A particle in a wavy disc with the harmonics 1 and 5

A hard wall follows (0.6ρ cos t, ρ sin t), with ρ = 1 + 0.15 cos t − 0.1 cos 5t. Bound the lowest eigenvalue λ of the continuum −∇² inside.

Bounds, including those on the sums u and v, are rounded outwards (lower ones down, upper ones up). Percentages come from the printed bounds.

The area is 0.60975π, so Faber–Krahn gives λ ≥ 9.484. In polar coordinates, these two sums solve −∇²ψ = k²ψ exactly, for k = 3.22 and 3.46:

u = J₀(3.22r) + 0.32 J₁(3.22r) cos θ − 0.73 J₂(3.22r) cos 2θ − 0.71 J₃(3.22r) cos 3θ + 0.39 J₄(3.22r) cos 4θ − 4.4 J₅(3.22r) cos 5θ
v = J₀(3.46r) + 0.36 J₁(3.46r) cos θ − 0.5 J₂(3.46r) cos 2θ − 0.77 J₃(3.46r) cos 3θ + 0.61 J₄(3.46r) cos 4θ − 3.3 J₅(3.46r) cos 5θ

Along the part of the wall that symmetry doesn't repeat, with each term rounded to three decimals and left out if that gives zero:

t | r, θ | u on the wall | v on the wall
0° | 0.630, 0.0° | 0.207 + 0.184 − 0.262 − 0.095 + 0.014 − 0.033 = 0.015 | 0.122 + 0.201 − 0.196 − 0.122 + 0.028 − 0.035 = −0.002
15° | 0.710, 24.1° | 0.063 + 0.158 − 0.201 − 0.039 − 0.002 + 0.029 = 0.008 | −0.027 + 0.167 − 0.147 − 0.049 − 0.005 + 0.030 = −0.031
30° | 0.877, 43.9° | −0.195 + 0.093 − 0.013 + 0.131 − 0.043 + 0.113 = 0.086 | −0.272 + 0.085 − 0.009 + 0.161 − 0.083 + 0.115 = −0.003
45° | 0.970, 59.0° | −0.299 + 0.048 + 0.167 + 0.234 − 0.032 − 0.095 = 0.023 | −0.356 + 0.036 + 0.111 + 0.282 − 0.062 − 0.096 = −0.085
60° | 0.939, 70.9° | −0.268 + 0.035 + 0.279 + 0.187 + 0.012 − 0.195 = 0.050 | −0.333 + 0.028 + 0.189 + 0.228 + 0.024 − 0.197 = −0.061
75° | 0.922, 80.9° | −0.249 + 0.018 + 0.337 + 0.099 + 0.040 − 0.129 = 0.116 | −0.317 + 0.015 + 0.230 + 0.121 + 0.078 − 0.131 = −0.004
90° | 1.000, 90.0° | −0.325 + 0.352 + 0.063 = 0.090 | −0.374 + 0.232 + 0.121 = −0.021
105° | 1.035, 99.1° | −0.351 − 0.011 + 0.330 − 0.119 + 0.056 + 0.209 = 0.114 | −0.390 − 0.006 + 0.213 − 0.141 + 0.106 + 0.207 = −0.011
120° | 0.894, 109.1° | −0.216 − 0.040 + 0.277 − 0.171 + 0.011 + 0.158 = 0.019 | −0.290 − 0.036 + 0.191 − 0.211 + 0.021 + 0.160 = −0.165
135° | 0.679, 121.0° | 0.118 − 0.092 + 0.135 − 0.113 − 0.010 + 0.020 = 0.058 | 0.029 − 0.098 + 0.099 − 0.145 − 0.020 + 0.021 = −0.114
150° | 0.565, 136.1° | 0.329 − 0.134 − 0.009 − 0.048 − 0.009 − 0.015 = 0.114 | 0.250 − 0.150 − 0.007 − 0.062 − 0.019 − 0.016 = −0.004
165° | 0.559, 155.9° | 0.340 − 0.170 − 0.149 + 0.021 − 0.001 − 0.010 = 0.031 | 0.262 − 0.191 − 0.113 + 0.028 − 0.002 − 0.010 = −0.026
180° | 0.570, 180.0° | 0.319 − 0.186 − 0.230 + 0.074 + 0.010 + 0.021 = 0.008 | 0.240 − 0.208 − 0.173 + 0.096 + 0.020 + 0.022 = −0.003

A fine grid with a bound on the second derivative proves u ≥ 0.0032 and v ≤ −0.0013 on the whole wall. As v(0) = 1, a nodal domain of v lies inside, so λ ≤ 3.46² = 11.9716. If u were negative somewhere inside, that nodal domain would have the level 3.22², and so by Faber–Krahn an area of at least 0.5577π. For r ≤ 0.25, |Jₘ(x)| ≤ (x/2)ᵐ/m! gives u ≥ J₀(0.805) − 0.197 > 0. The remaining area 0.54725π is too small. So u is positive, and by Barta λ ≥ 3.22² = 10.3684. Linear programs for the coefficients, which must leave a margin for the gaps in the grid, give:

highest order | lower | upper | gap/upper | time
0 | 5.3 | 18.9 | 72% | 0.2 s
1 | 5.4 | 16.7 | 68% | 0.5 s
2 | 8.7 | 13.6 | 36% | 0.4 s
4 | 9.2 | 12.8 | 28% | 0.4 s
7 | 10.79 | 11.67 | 7.5% | 0.7 s
11 | 10.99 | 11.50 | 4.4% | 1.2 s
17 | 11.11 | 11.37 | 2.3% | 1.9 s

The best lower bound, 11.11, beats Faber–Krahn by 17%.